The lowest energy per electron in the attractive Hubbard model on a two-dimensional net with four-rings, 10-rings and five sites per cell

Spin-½ electrons move on an infinite two-dimensional lattice with sites A, B, C, D and E in each cell. Each cell's bonds, with the far end's cell offset in brackets, are of three types:
  α: A–B, C–A(1,1)
  β: B–D, B–E, C–D, C–E
  γ: B–C(1,0)
Coordination numbers are 2 for A, D and E, and 4 for B and C.

  H = −Σ_bonds t T_ij + Σ_sites U d_i,

with T_ij = Σ_σ (c†_iσ c_jσ + h.c.), n_i = n_i↑ + n_i↓ and d_i = n_i↑ n_i↓. Here t = 1 and U = −8. What is the least x = x_c for which H + xN ≥ 0 at every electron number N? Then −x_c is the infimum of the energy per electron.

Bounds are rounded outwards (lower ones down, upper ones up), and Lanczos's values of Δ up. Percentages come from the printed bounds.

A lower bound on x_c. A pair of energy Δ shows that x_c ≥ −Δ/2. At wave vector k the one-electron levels solve ε⁵ − 7ε³ + (4 cos k₁ + 2 cos(2k₁ + k₂))ε² + (4 − 4 cos(k₁ + k₂))ε = 0. Apply c†_A↑ c†_A↓ + 2 c†_B↑ c†_B↓ + 2 c†_C↑ c†_C↓ + c†_D↑ c†_D↓ + c†_E↑ c†_E↓, summed over the cells R with phase exp(ik·R) at k = (0, 0), to the empty lattice. Lanczos's recursion from this state has the diagonal elements −8, 0, −16/1399, ≈−0.077708, ≈−0.49556 and squared couplings 140/11, 4197/385, ≈7.1342, ≈10.019. Numbers marked ≈ are rounded from exact fractions, which the later steps use. Two vectors give Δ = −4 − √(16 + 140/11) ≤ −9.3597, and further ones −9.5199, −9.5349 and −9.5371.
A larger basis has every configuration, up to translation, that H reaches in a few steps from a pair within one site. With 137 of them, the lowest Δ is about −9.538 at k = (0, 0), −9.504 at (0, π/2), −9.462 at (0, π), −9.387 at (2π/3, −2π/3), −9.321 at (π, 0), −9.288 at (π, π/2) and −9.233 at (π, π). At k = (0, 0) the proved bounds are:
steps | configurations | x_c is at least
1 | 19 | 4.6806
2 | 45 | 4.7609
3 | 83 | 4.7681
4 | 137 | 4.7689
6 | 293 | 4.7690
Going on to 761 configurations adds nothing at this precision.
One electron at k = (0, 0) has energy at most −3.0000, so x_c ≥ 3, which is no better.

An upper bound. Spread the terms of one cell of H + xN over equivalent places in a cluster operator h, or in several (I, II, …). The whole is then a positive sum of symmetric copies of these, so if the empty state is lowest in each, it is an exact ground state. The table has the least x for which this was proved, with each type of term's total shared equally and with the shares optimized. In equal sharing, each of several clusters counts once for every symmetric copy that it has per cell. The equivalent sites are B ~ C and D ~ E. Sites are named by position, so B10 is site B of cell (1,0).
row | sites | bonds | equal weights | optimized | excess over 4.769 | seconds
(a) | B00 D00; A00 B00; B00 C10 | 1β; 1α; 1γ | 6.473 | 5.578 | 17% | 0.1
(b) | A00 B00 D00; B00 D00 C10 | 1α 1β; 1β 1γ | 5.787 | 5.306 | 11% | 0.2
(c) | A00 B00 D00 C10 | 1α 1β 1γ | 5.878 | 5.139 | 7.8% | <0.1
(d) | A00 B00 D00 E00 C10 | 1α 2β 1γ | 5.712 | 4.998 | 4.8% | 0.1
(e) | A00 B00 C00 D00 E00 C10 | 1α 4β 1γ | 5.641 | 4.906 | 2.9% | 0.3
(f) | A00 B00 C00 D00 E00 C10 A11 | 2α 4β 1γ | 5.206 | 4.902 | 2.8% | 0.6
(g) | B00 B10 C10 D10 E10 A21 B21 | 2α 4β 1γ | 5.518 | 4.841 | 1.5% | 0.7
(h) | A00 B00 C00 D00 E00 C10 D10 E10 | 1α 6β 1γ | 5.574 | 4.892 | 2.6% | 3
(i) | B00 A10 B10 C10 D10 E10 C20 A21 | 2α 4β 2γ | 5.459 | 4.869 | 2.1% | 3

Row (a), with sites numbered from 1 as listed, has bonds β 12 in I, α 12 in II and γ 12 in III. At x = 5.58, take
  h on I = −4 T_12 − 4.958 d_1 − 16 d_2 + 4.059 n_1 + 11.16 n_2.
  h on II = −2 T_12 − 8 d_1 − 2.479 d_2 + 5.58 n_1 + 2.029 n_2.
  h on III = −T_12 − 8.563(d_1 + d_2)/2 + 5.072(n_1 + n_2)/2.
With 1, 2, … electrons the lowest levels are all positive: about 2.26, 0.006, 7.89, 9.48 on I; 1.13, 0.002, 3.94, 4.74 on II; 1.54, 0.002, 2.33, 1.58 on III. So x_c ≤ 5.58. The table's 5.578 has a separate certificate, not shown, with less rounded coefficients.

Row (b) has bonds α 12, β 23 in I and β 12, γ 13 in II. At x = 5.31, take
  h on I = −2 T_12 − 0.601 T_23 − 8 d_1 − 5.403 d_2 + 0.153 d_3 + 5.31 n_1 + 3.597 n_2 + 0.32 n_3.
  h on II = −3.399 T_12 − T_13 − 10.957 d_1 + 0.36 d_3 − 16.153 d_2 + 6.845 n_1 + 0.178 n_3 + 10.3 n_2.
The levels are all positive: about 0.18, 0.006, 0.47, 0.99, 4.47, 5.20 on I; 0.003, 0.007, 0.56, 1.20, 7.05, 7.90 on II. So x_c ≤ 5.31. The table's 5.306 has a separate certificate.

Row (d) has bonds α 12, β 23 24, γ 25. At x = 5, take
  h = −2 T_12 − 4(T_23 + T_24)/2 − T_25 − 8 d_1 − 16.326 d_2 + 0.326 d_5 − 16(d_3 + d_4)/2 + 5 n_1 + 9.864 n_2 + 0.136 n_5 + 10(n_3 + n_4)/2.
The levels are all positive: about 0.002, 0.004, 0.34, 0.81, 2.09, 2.50, 3.88, 4.27, 9.28, 10.00. So x_c ≤ 5. The table's 4.998 has a separate certificate.

Row (e) has bonds α 12, β 24 25 34 35, γ 26. At x = 4.91, take
  h = −2 T_12 − 2.977(T_24 + T_25)/2 − 1.023(T_34 + T_35)/2 − T_26 − 8 d_1 − 15.193 d_2 + 0.145 d_3 − 0.952 d_6 − 16(d_4 + d_5)/2 + 4.91 n_1 + 8.938 n_2 + 0.126 n_3 + 0.756 n_6 + 9.82(n_4 + n_5)/2.
The levels are all positive: about 0.003, 0.007, 0.07, 0.21, 0.87, 1.04, 2.48, 2.77, 4.13, 4.54, 8.62, 9.10. So x_c ≤ 4.91. The table's 4.906 has a separate certificate.

Row (g) is best, and equal weights reach only 5.206. Result: 4.769 ≤ x_c ≤ 4.841. So no larger complex can lie more than 0.072 per electron below the best of the trial states. The upper bound comes from row (g), by a separate certificate that is not shown.